Cutting planes from counting electrons and coupling spins: the valence electrons of GaB⁺ at 3.60 Å

GaB⁺, with its nuclei 3.60 Å apart along z. We keep 5 electrons in 8 localized ROHF/def2-TZVP orbitals of the doublet, and freeze the other 30. Filled in the mean field: 1 = s(Ga), 2 = s(B). Half filled: 3 = px(B). Empty: 4 = py(Ga), 5 = px(Ga), 6 = pz(Ga), 7 = pz(B), 8 = py(B).

H = Σ h_pq E_pq + ½ Σ (pq|rs)(E_pq E_rs − δ_qr E_ps), where E_pq = a_p†a_q + b_p†b_q, and a and b annihilate up and down electrons. Our bounds are for this finite model, defined by these rounded integrals, with h_pq = h_qp, (pq|rs) = (qp|rs) = (rs|pq) and all others zero. Repulsion integrals under 3 were replaced by their mean field. All energies are in millihartree.
h11 = −1565, h22 = −1797, h33 = −1529, h44 = −1199, h55 = −1203, h66 = −1245, h77 = −1567, h88 = −1549, h12 = −19, h16 = −89, h17 = 14, h26 = 38, h27 = 61, h35 = 27, h48 = −13, h67 = 24
(11|11) = 389, (11|22) = 151, (11|33) = 146, (11|44) = 330, (11|55) = 329, (11|66) = 333, (11|77) = 149, (11|88) = 143, (22|22) = 458, (22|33) = 437, (22|44) = 143, (22|55) = 146, (22|66) = 164, (22|77) = 455, (22|88) = 451, (33|33) = 448, (33|44) = 139, (33|55) = 143, (33|66) = 157, (33|77) = 420, (33|88) = 416, (44|44) = 317, (44|55) = 280, (44|66) = 283, (44|77) = 141, (44|88) = 138, (55|55) = 314, (55|66) = 282, (55|77) = 144, (55|88) = 140, (66|66) = 320, (66|77) = 162, (66|88) = 155, (77|77) = 490, (77|88) = 435, (88|88) = 480
(14|14) = 69, (15|15) = 68, (16|16) = 70, (23|23) = 91, (26|26) = 7, (27|27) = 96, (28|28) = 94, (35|35) = 5, (37|37) = 24, (38|38) = 24, (45|45) = 18, (46|46) = 18, (56|56) = 18, (78|78) = 25
(11|17) = 13, (11|26) = 15, (11|27) = −24, (11|35) = 15, (11|67) = 3, (22|12) = 3, (22|16) = 31, (22|17) = −11, (22|26) = −35, (22|27) = −11, (22|35) = −30, (22|67) = 6, (33|16) = 28, (33|17) = −9, (33|26) = −33, (33|27) = −3, (33|35) = −32, (33|67) = 5, (44|17) = 10, (44|26) = 12, (44|27) = −21, (44|35) = 12, (55|17) = 10, (55|26) = 12, (55|27) = −20, (55|35) = 14, (66|17) = 7, (66|26) = 14, (66|27) = −27, (66|35) = 11, (77|12) = 3, (77|16) = 31, (77|17) = −12, (77|26) = −34, (77|27) = 9, (77|35) = −29, (77|67) = 5, (88|16) = 28, (88|17) = −10, (88|26) = −36, (88|35) = −29, (88|48) = −3, (88|67) = 5
(12|16) = 6, (12|27) = −4, (13|15) = 5, (14|28) = 5, (14|47) = 4, (15|23) = 6, (15|57) = 4, (16|27) = −9, (23|25) = −9, (23|36) = −10, (23|56) = 5, (26|35) = 5, (27|35) = −4, (27|67) = −7, (28|46) = 3, (28|68) = −12, (28|78) = 3, (38|58) = −3

How far can a lower bound on the energy E of the lowest doublet be raised by linear inequalities that can be derived by hand, with no new matrix conditions? The variational 2-RDM (two-electron reduced density matrix) lower bound, or bootstrap, is a semidefinite program. Its unknowns are the one- and two-body moments (expectation values), and it minimizes ⟨H⟩ under conditions that the true state meets. The moments that it finds, the minimizer, need not be those of any state. They can be taken real, and averaged over spin rotations and the changes of orbitals' signs that leave H unchanged. For an open shell, averaging over rotations makes the program smaller but the bound weaker. We start with the sum rules ⟨N⟩ = 5, ⟨E_pq N⟩ = 5⟨E_pq⟩ and ⟨S²⟩ = ¾, and with ⟨O†O⟩ ≥ 0 for every O that removes two electrons (the P condition), adds two (Q) or moves one (G). At each step we try several further conditions, and keep the cheapest that gains at least nine tenths as much as the best.

For orbital 1, say, n1 = E11, m1 = 2 − n1, q1 = n1 − 1, S1 is its spin, and z1, s1 and d1 project on zero, single and double occupation. A configuration lists the number of electrons in each orbital. The upper bound comes from a trial state, here the lowest doublet eigenvector, at −5794.653. Its main configurations, with their weights rounded down, are 22000010 82.4%, 22000100 9.1%, 20000012 2.2%, 20200010 2.1%, 02020010 0.87%, 02002010 0.85%. Numbers are computed in floating point unless they are called proved. Proved bounds are rounded outwards. Unproved energies and gains can be off by 1 in their last digit, as we round them so that they add up. Working uses the printed numbers, an expectation value given without working uses the unrounded moments, and a 0 may be a small number rounded.

Step 1. P, Q and G give −5814.782, which leaves a gap of 20.129. We show a few of the moments, rounded, in units of 10⁻³. We mostly pick ones that differ a lot from the trial state's, or that a test below depends on.
moment | meaning | trial state | minimizer
q7 | excess electrons in pz(B) | −96 | −291
s7 | pz(B) singly occupied | 897 | 685
z2 | s(B) empty | 52 | 92
m1n5 | holes in s(Ga) times electrons in px(Ga) | 41 | 62
m1n6 | holes in s(Ga) times electrons in pz(Ga) | 41 | 109
S2·S7 | spin correlation of s(B) and pz(B) | 0 | 28
E72² | a pair from s(B) to pz(B) | −25 | −169
Against the trial state, the minimizer changes the terms of H that move no electrons by +17.52. Among the others, it saves most on moving a pair from s(B) to pz(B) (−13.85), then a pair from s(B) to px(B) (−6.44), then a pair from s(B) to py(B) (−4.32).

To find the numbered tests, we scan thousands of simple inequalities at the minimizer, and pick a few that it breaks, favouring short ones with a large estimated gain.

(1) X = n4 + n5 + n6 − m1, the electrons in s(Ga), py(Ga), px(Ga) and pz(Ga) less 2, takes integer values, so X² ≥ X.
⟨X⟩ = ⟨n4 + n5 + n6 − m1⟩ = 46 + 41 + 197 − 89 = 195
⟨X²⟩ = ⟨m1 + n4 + n5 + n6 + 2 z1 + 2 d4 + 2 d5 + 2 d6 − 2 m1n4 − 2 m1n5 − 2 m1n6 + 2 n4n5 + 2 n4n6 + 2 n5n6⟩ = 89 + 46 + 41 + 197 + 2(43) + 2(15) + 2(14) + 2(21) − 2(61) − 2(62) − 2(109) + 2(5) + 2(4) + 2(6) = 125
⟨½X(X − 1)⟩ = ½(125) − ½(195) = −35, which is impossible. The trial state gives 0.6.

(2) While s(B) holds one electron, the other orbitals have spin 0 or 1, to make ½ in all. Then S2·S = ½(S² + S2² − (S − S2)²) is ¾ or −¼. So S2·S ≤ ¾ s2.
⟨S2·S⟩ = ⟨¾ s2 + S1·S2 + S2·S3 + S2·S4 + S2·S5 + S2·S6 + S2·S7 + S2·S8⟩ = ¾(5) + (−1) + 3 + 0 + (−1) + (−4) + 28 + 5 ≈ 34
⟨¾ s2 − S2·S⟩ = ¾(5) − 34 ≈ −30, which is impossible. The trial state gives 0.5.

(3) An odd number of electrons in pz(B) leaves a net spin. With Y = q7 and T = 2 S2 − S7, Y + 2Tz is odd, so its square is at least 1, and averaging over rotations gives 3Y² + 4T² ≥ 3.
⟨Y²⟩ = ⟨1 − s7⟩ = 1000 − 685 = 315
⟨T²⟩ = ⟨3 s2 + ¾ s7 − 4 S2·S7⟩ = 3(5) + ¾(685) − 4(28) ≈ 417
⟨3Y² + 4T² − 3⟩ = 3(315) + 4(417) − 3000 = −387, which is impossible. The trial state gives 40.

A condition's cost is its number of Lagrange multipliers: one for an equation or inequality, and r(r + 1)/2 for each spin block with r rows, which makes 6304 for P, Q and G. Its gain is the rise in the bound when we add it and solve again.
condition | cost | gain
(1) alone | 1 | 3.227
(2) alone | 1 | 1.207
(3) alone | 1 | 0.735
(1), (2) and (3) | 3 | 5.307
(2) for every choice of orbitals | 8 | 2.290
(3) for every choice of orbitals | 56 | 1.172
We keep (1), (2) and (3), and the gap falls to 14.822.

Step 2.
moment | meaning | trial state | minimizer
q7 | excess electrons in pz(B) | −96 | −266
s7 | pz(B) singly occupied | 897 | 712
z2 | s(B) empty | 52 | 81
m1n6 | holes in s(Ga) times electrons in pz(Ga) | 41 | 95
E72² | a pair from s(B) to pz(B) | −25 | −131

(4) W = S2·S6 − S2·S7 vanishes unless s(B) has an unpaired electron. If only orbital 6 has one too, W ≥ −¾, and if only 7 has, W ≥ −¼. If both have, W is 0 in the quartet and ±½√3 in the doublets. So, rounding down, W ≥ −⅞ s2.
⟨⅞ s2 + S2·S6 − S2·S7⟩ = ⅞(9) + (−9) − 7 ≈ −8.1, which is impossible. The trial state gives 2.7. Mixing in 8.1/10.8 ≈ 75% of the trial state would repair it, so alone it can close at most that much of the gap.

(5) The spin of pz(B) can couple to s(B) only while that holds one electron, and S2·S7 is −¾ in a singlet and ¼ in a triplet. So S2·S7 ≤ ¼ s2.
⟨¼ s2 − S2·S7⟩ = ¼(9) − 7 = −4.75, which is impossible. The trial state gives 0.8. So alone it can close at most 4.75/5.55 ≈ 86% of the gap.

(6) An odd number of electrons in s(Ga), py(Ga), px(Ga) and pz(Ga) leaves a net spin. With Y = m1 − n4 − n5 − n6 + 1 and T = S1 + S4 + S5 − S6, Y + 2Tz is odd, so 3Y² + 4T² ≥ 3.
⟨Y²⟩ = ⟨1 + 3 m1 − n4 − n5 − n6 + 2 z1 + 2 d4 + 2 d5 + 2 d6 − 2 m1n4 − 2 m1n5 − 2 m1n6 + 2 n4n5 + 2 n4n6 + 2 n5n6⟩ = 1000 + 3(84) − 39 − 38 − 170 + 2(41) + 2(14) + 2(15) + 2(20) − 2(61) − 2(66) − 2(95) + 2(7) + 2(20) + 2(21) = 837
⟨T²⟩ = ⟨¾ s1 + ¾ s4 + ¾ s5 + ¾ s6 + 2 S1·S4 + 2 S1·S5 − 2 S1·S6 + 2 S4·S5 − 2 S4·S6 − 2 S5·S6⟩ = ¾(2) + ¾(11) + ¾(7) + ¾(131) + 2(1) + 2(1) − 2(2) + 2(2) − 2(4) − 2(3) ≈ 103
⟨3Y² + 4T² − 3⟩ = 3(837) + 4(103) − 3000 = −77, which is impossible. The trial state gives 13.2. So alone it can close at most 77/90.2 ≈ 85% of the gap.

condition | cost | gain
(4) alone | 1 | 0.236
(5) alone | 1 | 0.125
(6) alone | 1 | 0.361
(4), (5) and (6) | 3 | 0.553
(5) for every choice of orbitals | 56 | 0.707
(4) for every choice of orbitals | 336 | 0.418
We keep (5) for every choice of orbitals, and the gap falls to 14.115.

Step 3.
moment | meaning | trial state | minimizer
q7 | excess electrons in pz(B) | −96 | −247
s7 | pz(B) singly occupied | 897 | 727
m1m2 | holes in s(Ga) times holes in s(B) | 7 | 95
S3·S7 | spin correlation of px(B) and pz(B) | 0 | 11
E72² | a pair from s(B) to pz(B) | −25 | −117

(7) An odd number of electrons in s(Ga), s(B), px(B) and py(B) leaves a net spin. With Y = m1 − m2 + n3 + n8 − 1 and T = S1 + S2 + S3 − S8, Y + 2Tz is odd, so 3Y² + 4T² ≥ 3.
⟨Y²⟩ = ⟨1 − m1 + 3 m2 − n3 − n8 + 2 z1 + 2 z2 + 2 d3 + 2 d8 − 2 m1m2 + 2 m1n3 + 2 m1n8 − 2 m2n3 − 2 m2n8 + 2 n3n8⟩ = 1000 − 81 + 3(162) − 113 − 136 + 2(40) + 2(78) + 2(35) + 2(35) − 2(95) + 2(25) + 2(10) − 2(165) − 2(174) + 2(38) = 810
⟨T²⟩ = ⟨¾ s1 + ¾ s2 + ¾ s3 + ¾ s8 + 2 S1·S2 + 2 S1·S3 − 2 S1·S8 + 2 S2·S3 − 2 S2·S8 − 2 S3·S8⟩ = ¾(2) + ¾(5) + ¾(43) + ¾(66) + 2(0) + 2(0) − 2(0) + 2(1) − 2(1) − 2(9) = 69
⟨3Y² + 4T² − 3⟩ = 3(810) + 4(69) − 3000 = −294, which is impossible. The trial state gives 73. So alone it can close at most 294/367 ≈ 80% of the gap.

(8) While px(B) holds one electron, the other orbitals have spin 0 or 1, to make ½ in all. Then S3·S = ½(S² + S3² − (S − S3)²) is ¾ or −¼. So S3·S ≤ ¾ s3.
⟨S3·S⟩ = ⟨¾ s3 + S1·S3 + S2·S3 + S3·S4 + S3·S5 + S3·S6 + S3·S7 + S3·S8⟩ = ¾(43) + 0 + 1 + 0 + (−2) + (−2) + 11 + 9 ≈ 49
⟨¾ s3 − S3·S⟩ = ¾(43) − 49 = −16.75, which is impossible. The trial state gives 0.5.

condition | cost | gain
(7) alone | 1 | 0.268
(8) alone | 1 | 0.148
(6) alone | 1 | 0.296
(7) and (8) | 2 | 0.371
(8) for every choice of orbitals | 8 | 1.386
(4) for every choice of orbitals | 336 | 0.030
We keep (8) for every choice of orbitals, and the gap falls to 12.729.

Step 4.
moment | meaning | trial state | minimizer
q7 | excess electrons in pz(B) | −96 | −272
s7 | pz(B) singly occupied | 897 | 708
m1n5 | holes in s(Ga) times electrons in px(Ga) | 41 | 66
m1n6 | holes in s(Ga) times electrons in pz(Ga) | 41 | 91
E72² | a pair from s(B) to pz(B) | −25 | −129
Against the trial state, the minimizer changes the terms of H that move no electrons by +23.28. Among the others, it saves most on moving a pair from s(B) to pz(B) (−10.04), then an electron from s(B) to pz(Ga) (−5.65), then a pair from s(B) to px(B) (−3.34).

(9) An odd number of electrons in s(Ga), py(Ga), px(Ga) and pz(Ga) leaves a net spin. With Y = m1 − n4 − n5 − n6 + 1 and T = S1 − S4 − S5 + S6, Y + 2Tz is odd, so 3Y² + 4T² ≥ 3.
⟨Y²⟩ = ⟨1 + 3 m1 − n4 − n5 − n6 + 2 z1 + 2 d4 + 2 d5 + 2 d6 − 2 m1n4 − 2 m1n5 − 2 m1n6 + 2 n4n5 + 2 n4n6 + 2 n5n6⟩ = 1000 + 3(83) − 41 − 39 − 168 + 2(40) + 2(14) + 2(15) + 2(19) − 2(63) − 2(66) − 2(91) + 2(8) + 2(22) + 2(20) = 837
⟨T²⟩ = ⟨¾ s1 + ¾ s4 + ¾ s5 + ¾ s6 − 2 S1·S4 − 2 S1·S5 + 2 S1·S6 + 2 S4·S5 − 2 S4·S6 − 2 S5·S6⟩ = ¾(3) + ¾(14) + ¾(10) + ¾(129) − 2(1) − 2(1) + 2(1) + 2(2) − 2(3) − 2(3) = 107
⟨3Y² + 4T² − 3⟩ = 3(837) + 4(107) − 3000 = −61, which is impossible. The trial state gives 10.9. So alone it can close at most 61/71.9 ≈ 85% of the gap.

A triangle inequality says that the probabilities of an occupation pattern on three spin orbitals and of its opposite have a nonnegative sum.
condition | cost | gain
(9) alone | 1 | 0.319
(6) alone | 1 | 0.220
(7) alone | 1 | 0.066
all triangle inequalities | 1120 | 0.015
We keep (9) alone, and the gap falls to 12.410.

Step 5.
moment | meaning | trial state | minimizer
q7 | excess electrons in pz(B) | −96 | −264
s7 | pz(B) singly occupied | 897 | 717
m1m2 | holes in s(Ga) times holes in s(B) | 7 | 95
m2n8 | holes in s(B) times electrons in py(B) | 103 | 162
E72² | a pair from s(B) to pz(B) | −25 | −124

(10) An odd number of electrons in s(Ga), s(B), px(B) and py(B) leaves a net spin. With Y = m1 − m2 + n3 + n8 − 1 and T = S1 + S2 − S3 − S8, Y + 2Tz is odd, so 3Y² + 4T² ≥ 3.
⟨Y²⟩ = ⟨1 − m1 + 3 m2 − n3 − n8 + 2 z1 + 2 z2 + 2 d3 + 2 d8 − 2 m1m2 + 2 m1n3 + 2 m1n8 − 2 m2n3 − 2 m2n8 + 2 n3n8⟩ = 1000 − 84 + 3(153) − 116 − 140 + 2(39) + 2(74) + 2(31) + 2(32) − 2(95) + 2(24) + 2(13) − 2(153) − 2(162) + 2(32) = 789
⟨T²⟩ = ⟨¾ s1 + ¾ s2 + ¾ s3 + ¾ s8 + 2 S1·S2 − 2 S1·S3 − 2 S1·S8 − 2 S2·S3 − 2 S2·S8 + 2 S3·S8⟩ = ¾(6) + ¾(5) + ¾(53) + ¾(77) + 2(0) − 2(1) − 2(2) − 2(1) − 2(1) + 2(−4) ≈ 88
⟨3Y² + 4T² − 3⟩ = 3(789) + 4(88) − 3000 = −281, which is impossible. The trial state gives 75. So alone it can close at most 281/356 ≈ 79% of the gap.

condition | cost | gain
(10) alone | 1 | 0.186
(6) alone | 1 | 0.015
(7) alone | 1 | 0.090
We keep (10) alone, and the gap falls to 12.224.

Erdahl's T1 condition is ⟨O†O + OO†⟩ ≥ 0 for any sum O of products of three annihilators. The three-body terms cancel. T2 is like T1, but for products of a creator followed by two annihilators. T2′ extends T2 by letting each of its two squares add its own single annihilators, on any of the same orbitals, to O.
These five additions cost 69, and close 39% of the gap. Leaving out each addition in turn would lose 1.836, 0.903, 1.578, 0.356 and 0.186. For comparison, P, Q and G would leave 18.902 with all of T1 at a cost of 15792, or 2.894 with all of T2′ at a cost of 164856. On top of all of T2′, our inequalities would still gain 2.237, so it doesn't imply them all.

For the member of the multiplet with Sz = S, which S₊ annihilates, instead of the average over rotations, P, Q and G alone would cost 18200 and leave an energy gap of 8.747.

For the conditions that we kept, the Lagrange multipliers write H as a constant plus terms with nonnegative expectation values (a sum-of-squares certificate, too long to print). Rounding them and the trial state, checking in exact arithmetic and rounding the result outwards proves −5806.877 ≤ E ≤ −5794.653.
Evaluating the certificate in the trial state shows where the remaining gap is, rounded so as to add up: 2.914 in P, 2.290 in Q, 6.299 in G, 0.113 in (1), (2) and (3), 0.342 in (5) for every choice of orbitals, 0.086 in (8) for every choice of orbitals, 0.091 in (9) and 0.089 in (10).